Bose–Hubbard model on the nbo net at fixed chemical potential: moment bootstrap

Each site of the infinite nbo net (the face and edge centres of a cubic lattice, with square-planar bonds) holds any number of bosons, n = b†b. A site has 4 neighbours.
H = −Σ_⟨ij⟩ (b_i†b_j + h.c.) + 8 Σ n_i(n_i − 1) − 11 Σ n_i.
Bound e, the lowest energy per site over all particle numbers.

Bounds and proved ranges are rounded outwards (lower ends down, upper ends up). Gaps come from the rounded bounds.

For a first lower bound, dropping (b_i − b_j)†(b_i − b_j) ≥ 0 from every bond leaves 8n(n − 1) − 15n on each site. For n = 0, 1, 2, … this convex function starts 0, −15, −14, 3, so e ≥ −15.

Trial states give the upper bounds −11.924 from a mean-field product with ⟨n⟩ = 1.26 and |⟨b⟩| = 0.87; −11.985 from a product of clusters of 4 sites.

The bootstrap works with the moments of a large periodic lattice's ground state, which stays a ground state when averaged over the space group, complex conjugation and the global phase. Let 1 be a neighbour of site 0, and average over the choices. Then
e = −11⟨n⟩ + 8⟨b†²b²⟩ − 4⟨b₀†b₁⟩.
Minimizing this under constraints that the ground state obeys gives a lower bound. For any operators O, the matrix ⟨O†O′⟩ is positive (positivity), and ⟨[H, O]⟩ = 0 (stationarity). As no O can lower the energy, the matrix G(O, O′) = ½⟨O†[H, O′] + O′†[H, O]⟩ is positive too (stability). For example,
G(b, b) = 11⟨n⟩ − 16⟨b†²b²⟩ + 4⟨b₀†b₁⟩
G(b†, b†) = −11 + 21⟨n⟩ + 16⟨b†²b²⟩ − 4⟨b₀†b₁⟩
G(n, n) = 4⟨b₀†b₁⟩
G(b², b²) = 6⟨b†²b²⟩ − 32⟨b†³b³⟩ + 8⟨b₀†²b₀b₁⟩
G(b†b², b†b²) = −5⟨b†²b²⟩ − 37⟨b†³b³⟩ − 16⟨b†⁴b⁴⟩ + 8⟨b₀†²b₀b₁⟩ + 4⟨b₀†³b₀²b₁⟩
G(b†², b†²) = −12 + 168⟨n⟩ + 186⟨b†²b²⟩ + 32⟨b†³b³⟩ − 16⟨b₀†b₁⟩ − 8⟨b₀†²b₀b₁⟩
G(b, b†b²) = −5⟨b†²b²⟩ − 16⟨b†³b³⟩ + 4⟨b₀†²b₀b₁⟩

The first rung is positivity for the operators 1, b₀², b₀³, and b, b† and n on site 0 and its 4 neighbours. Later rungs add stationarity and stability, which grow with the moments in use, and these groups of operators with their adjoints (not counting any that the first rung has):
hops (8 operators): b_i†b_j, n_j on bonds at site 0
far (24 operators): b within two steps
two-step (36 operators): b_i†b_k for two-step paths that contain site 0
cubics (42 operators): b_i, n_i b_i, n_i b_j, b_i†b_j² on the hops' bonds
pairs (17 operators): b_i², b_i b_j there
quartics (25 operators): b_i†²b_i², b_i†²b_i b_j, n_i n_j there
integers: ⟨O†(n₀ − m)(n₀ − m − 1)O′⟩ is positive, for m = 0…3 and O of degree 2 or less
Each dual certificate is checked in interval arithmetic. Its residual is controlled by a priori bounds ⟨b†ᵏbᵏ⟩ ≤ 2.0, 1.9, 1.0, 0.54, … for k = 1, 2, …, which follow from G(bᵏ, bᵏ) ≥ 0.

Each row keeps the earlier constraints. Where there was a choice, the first column shows the gap that each candidate would leave, and the best was taken. Gaps to −11.985 are relative to the size of the best trial state's hopping energy, which is 3.05.
gap if added | added | moments | largest matrix | e ≥ | gap | seconds (other candidates excluded)
– | first rung | 9 | 6 | −16.532 | 149% | 0.03
– | stationarity and stability | 15 | 6 | −16.532 | 149% | 0.03
hops 36%, far 149%, two-step 89%, cubics 49%, pairs 149%, quartics 86%, integers 99% | hops | 52 | 14 | −13.073 | 36% | 0.06
far 36%, two-step 29%, cubics 31%, pairs 33%, quartics 18%, integers 36% | quartics | 125 | 39 | −12.545 | 18% | 0.1
far 18%, two-step 15%, cubics 18%, pairs 18%, integers 17% | two-step | 268 | 75 | −12.432 | 15% | 0.4
far 14%, cubics 14%, pairs 15%, integers 14% | integers | 286 | 75 | −12.415 | 14% | 0.7
far 14%, cubics 13%, pairs 14% | cubics | 404 | 75 | −12.393 | 13% | 1
far 12%, pairs 13% | far | 499 | 75 | −12.362 | 12% | 2
– | pairs | 499 | 75 | −12.361 | 12% | 2
The last rung has 55 stationarity equations. Its gap is 30% without stability, 29%* without quartics, 16% without hops, 14% without two-step, 14% without cubics, 13% without far, 13% without integers, 13% without stationarity and still 12% without pairs. An asterisk means that the solver stalled short of the optimum, and the entry is the best that was certified with those constraints or some of them.

Some optimal moments of the first and last rungs follow. They are uncertified, and quantities at an optimum use their unrounded values. Extremizing a moment on the last rung, with the energy held below the best trial state's, proves a range for it. A dash marks a first-rung moment that isn't in e.
moment | first rung | last rung | proved range
⟨n⟩ | 1.44 | 1.27 | 1.09 to 1.41
⟨b†²b²⟩ | 0.63 | 0.62 | 0.25 to 0.90
⟨b₀†b₁⟩ | 1.44 | 0.83 | 0.48 to 1.00
⟨n₀n₁⟩ | – | 1.56 | 1.16 to 1.90
⟨b†³b³⟩ | – | 0.051 | 0.005 to 0.102
At the last optimum, G(b, b†b²)² ≤ G(b, b) G(b†b², b†b²) reads 0.906² ≤ 7.41 × 1.40. The density is strictly between 1 and 2, which excludes a Mott insulator of integer filling. In all, −12.361 ≤ e ≤ −11.985. Fitted to the last rung's moments, the operator A ≈ b₀ + 2.33n₀b₀ − 0.64 Σ_j b_j + 0.17n₀ Σ_j b_j − 0.36 Σ_j n_j b_j has ⟨A†A⟩ = 0.027 before rounding, against 1.3 for its first term alone, so its square is a nearly tight constraint.

With stationarity, stability, hops, quartics and two-step added, at other chemical potentials:
coefficient of Σ n | e ≥ | trial state's e | ⟨n⟩
−3 | −4.07 | −3.57 | 0.64 to 1.04
−7 | −7.89 | −7.45 | 0.84 to 1.21
−15 | −18.22 | −17.62 | 1.29 to 1.79
−19 | −25.14 | −24.42 | 1.56 to 2.04